A local average in the hard-core lattice gas on the prismatic pentagonal lattice with two types of bond

The infinite prismatic pentagonal lattice has sites A, B and C in each cell (x,y). With a bare letter meaning cell 0, the bonds of type 1 are the translates of A–C(0,−1), B–C and C–C(1,0); those of type 2 are the translates of A–B and A–B(−1,0). Each site holds n = 0 or 1 particles. The Boltzmann weight has a factor (1 − nᵢnⱼ) for each bond of type 1 and (1/2)^(nᵢnⱼ) for each bond of type 2. Bound ⟨nᵢ⟩ on site C, averaged over the lattice's symmetries, in any periodic Gibbs state.

Bounds are rounded outwards (lower ones down, upper ones up), and the gaps between them come from the printed numbers.

Averaging over lattice symmetries keeps a state Gibbs. In a Gibbs state any finite set of free sites has Boltzmann probabilities given its boundary (the Dobrushin–Lanford–Ruelle equations), but the boundary's distribution is unknown. So any quantity's average lies between its least and greatest conditional mean, and terms that average to zero by symmetry may be added to it first. The tables give these conditional means, with one boundary state for each distinct row of means, and in each ⟨X⟩ is the wanted average. Boundary states that break an exclusion, or leave the free sites no allowed state, cannot occur and are left out.

Let site 0 = C be free, with the boundary 1 = A(0,1), 2 = B, 3 = C(1,0), 4 = C(−1,0). Take X = n₀ and Y = (n₃ + n₄)/2. By symmetry ⟨X⟩ = ⟨Y⟩.
boundary | odds 0:1 | X | Y | X − (X − Y) | X − (1/3)(X − Y)
0000 | 1:1 | 1/2 | 0 | 0 | 1/3
0001 | 1:0 | 0 | 1/2 | 0.500 | 0.167
0011 | 1:0 | 0 | 1 | 1.000 | 1/3
0100 | 1:0 | 0 | 0 | 0 | 0
X − (X − Y) is least at 0000 and 0100, so ⟨X⟩ ≥ 0. X − (1/3)(X − Y) is greatest at 0000 and 0011, so ⟨X⟩ ≤ 1/3.

Let sites 0 = C(0,−1) and 1 = A be free, with the boundary 2 = B(0,−1), 3 = C(1,−1), 4 = C(−1,−1), 5 = B, 6 = B(−1,0). Take X = n₀, Y = (n₃ + n₄)/2, V = n₁ and W = n₂. By symmetry ⟨X⟩ = ⟨Y⟩ and ⟨V⟩ = ⟨W⟩.
boundary | odds 00:01:10 | X | Y | V | W | X − (4/9)(X − Y) − (2/9)(V − W) | X − (4/13)(X − Y)
00000 | 1:1:1 | 1/3 | 0 | 1/3 | 0 | 1/9 | 0.231
00001 | 2:1:2 | 2/5 | 0 | 1/5 | 0 | 0.178 | 0.277
00011 | 4:1:4 | 4/9 | 0 | 1/9 | 0 | 0.222 | 4/13
00100 | 1:1:0 | 0 | 1/2 | 1/2 | 0 | 1/9 | 0.154
00101 | 2:1:0 | 0 | 1/2 | 1/3 | 0 | 0.148 | 0.154
00111 | 4:1:0 | 0 | 1/2 | 1/5 | 0 | 0.178 | 0.154
01100 | 1:1:0 | 0 | 1 | 1/2 | 0 | 0.333 | 4/13
01101 | 2:1:0 | 0 | 1 | 1/3 | 0 | 0.370 | 4/13
01111 | 4:1:0 | 0 | 1 | 1/5 | 0 | 0.400 | 4/13
10000 | 1:1:0 | 0 | 0 | 1/2 | 1 | 1/9 | 0
10001 | 2:1:0 | 0 | 0 | 1/3 | 1 | 0.148 | 0
10011 | 4:1:0 | 0 | 0 | 1/5 | 1 | 0.178 | 0
10100 | 1:1:0 | 0 | 1/2 | 1/2 | 1 | 0.333 | 0.154
10101 | 2:1:0 | 0 | 1/2 | 1/3 | 1 | 0.370 | 0.154
10111 | 4:1:0 | 0 | 1/2 | 1/5 | 1 | 0.400 | 0.154
11100 | 1:1:0 | 0 | 1 | 1/2 | 1 | 0.556 | 4/13
11101 | 2:1:0 | 0 | 1 | 1/3 | 1 | 0.593 | 4/13
11111 | 4:1:0 | 0 | 1 | 1/5 | 1 | 0.622 | 4/13
X − (4/9)(X − Y) − (2/9)(V − W) is least at 00000, 00100 and 10000, so ⟨X⟩ ≥ 1/9. X − (4/13)(X − Y) is greatest at 00011, 01100 and five other rows, so ⟨X⟩ ≤ 4/13.

Let sites 0 = C and 1 = C(1,0) be free, with the boundary 2 = A(0,1), 3 = B, 4 = C(−1,0), 5 = A(1,1), 6 = B(1,0), 7 = C(2,0). Take X = (n₀ + n₁)/2 and Y = (n₄ + n₇)/2. By symmetry ⟨X⟩ = ⟨Y⟩.
boundary | odds 00:01:10 | X | Y | X − (X − Y) | X − (1/7)(X − Y)
000000 | 1:1:1 | 1/3 | 0 | 0 | 2/7
000001 | 1:0:1 | 1/4 | 1/2 | 0.500 | 2/7
000010 | 1:0:1 | 1/4 | 0 | 0 | 0.214
001001 | 1:0:0 | 0 | 1 | 1.000 | 0.143
001010 | 1:0:0 | 0 | 1/2 | 0.500 | 0.071
010010 | 1:0:0 | 0 | 0 | 0 | 0
X − (X − Y) is least at 000000, 000010 and 010010, so ⟨X⟩ ≥ 0. X − (1/7)(X − Y) is greatest at 000000 and 000001, so ⟨X⟩ ≤ 2/7.

Let sites 0 = B(0,−1), 1 = C(0,−1) and 2 = A be free, with the boundary 3 = A(0,−1), 4 = A(1,−1), 5 = C(1,−1), 6 = C(−1,−1), 7 = B, 8 = B(−1,0). Take X = n₁, Y = (n₅ + n₆)/2, V = (n₀ + n₂)/2 and W = (n₃ + n₄ + n₇ + n₈)/4. By symmetry ⟨X⟩ = ⟨Y⟩ and ⟨V⟩ = ⟨W⟩.
boundary | odds 000:001:010:100:101 | X | Y | V | W | X − (5/12)(X − Y) + (1/13)(V − W) | X − (2/13)(X − Y) + (3/22)(V − W)
000000 | 1:1:1:1:1 | 1/5 | 0 | 2/5 | 0 | 0.147 | 32/143
000001 | 2:1:2:2:1 | 1/4 | 0 | 5/16 | 1/4 | 0.151 | 0.220
000011 | 4:1:4:4:1 | 2/7 | 0 | 1/4 | 1/2 | 0.147 | 0.208
000100 | 1:1:0:1:1 | 0 | 1/2 | 1/2 | 0 | 0.247 | 0.145
000101 | 2:1:0:2:1 | 0 | 1/2 | 5/12 | 1/4 | 0.221 | 0.100
000111 | 4:1:0:4:1 | 0 | 1/2 | 7/20 | 1/2 | 0.197 | 0.056
001100 | 1:1:0:1:1 | 0 | 1 | 1/2 | 0 | 0.455 | 0.222
001101 | 2:1:0:2:1 | 0 | 1 | 5/12 | 1/4 | 0.429 | 0.177
001111 | 4:1:0:4:1 | 0 | 1 | 7/20 | 1/2 | 0.405 | 0.133
010001 | 4:2:4:2:1 | 4/13 | 0 | 3/13 | 1/2 | 0.159 | 0.2236
010011 | 8:2:8:4:1 | 8/23 | 0 | 4/23 | 3/4 | 0.159 | 0.216
010101 | 4:2:0:2:1 | 0 | 1/2 | 1/3 | 1/2 | 0.196 | 0.054
010111 | 8:2:0:4:1 | 0 | 1/2 | 4/15 | 3/4 | 0.171 | 0.011
011101 | 4:2:0:2:1 | 0 | 1 | 1/3 | 1/2 | 0.404 | 0.131
011111 | 8:2:0:4:1 | 0 | 1 | 4/15 | 3/4 | 0.379 | 0.088
110011 | 16:4:16:4:1 | 16/41 | 0 | 5/41 | 1 | 0.160 | 0.210
110111 | 16:4:0:4:1 | 0 | 1/2 | 1/5 | 1 | 229/1560 | −0.032
111111 | 16:4:0:4:1 | 0 | 1 | 1/5 | 1 | 0.355 | 0.045
X − (5/12)(X − Y) + (1/13)(V − W) is least at 110111, so ⟨X⟩ ≥ 229/1560. X − (2/13)(X − Y) + (3/22)(V − W) is greatest at 000000, so ⟨X⟩ ≤ 32/143.

Using every such identity gives a linear program for the boundary states' probabilities. Each row below adds one set of free sites, which replaces any that it contains. Gaps are relative to |⟨nᵢ⟩|, which is 0.177 at the last row's midpoint.
region added | unknowns | ⟨nᵢ⟩ ≥ | ⟨nᵢ⟩ ≤ | gap | time
each single site | 15 | 0.062 | 0.334 | 154% | <0.01 s
B(−1,0), A | 19 | 0.069 | 0.334 | 150% | <0.01 s
C(0,−1), A | 30 | 0.160 | 0.210 | 28% | <0.01 s
C, C(1,0) | 54 | 0.160 | 0.194 | 19% | 0.02 s
A, B, A(1,0) | 58 | 0.166 | 0.193 | 15% | 0.02 s
B(0,−1), C(0,−1), A | 62 | 0.166 | 0.193 | 15% | 0.02 s
C(0,−1), A, B, A(1,0) | 112 | 0.171 | 0.189 | 10% | 0.03 s
C(0,−1), C(1,−1), A, B, A(1,0) | 96 | 0.171 | 0.185 | 7.9% | 0.02 s
C(1,−1), A, B, A(1,0), B(1,0), A(2,0) | 148 | 0.171 | 0.184 | 7.3% | 0.06 s
B(0,−1), C(0,−1), A(1,−1), B(1,−1), C(1,−1), A, A(1,0) | 196 | 0.1723 | 0.1820 | 5.5% | 0.1 s

In row 10, the range is [0.0000, 0.2679] from one region and its own symmetries alone, [0.1646, 0.1891] with identities between single sites and [0.1723, 0.1828] with those between pairs. With the weight (1/2)^(nᵢnⱼ) changed to w^(nᵢnⱼ), row 10 gives [0.1845, 0.1980] at w = 1/5, [0.1795, 0.1914] at w = 1/3, [0.1638, 0.1713] at w = 2/3 and [0.1560, 0.1620] at w = 4/5.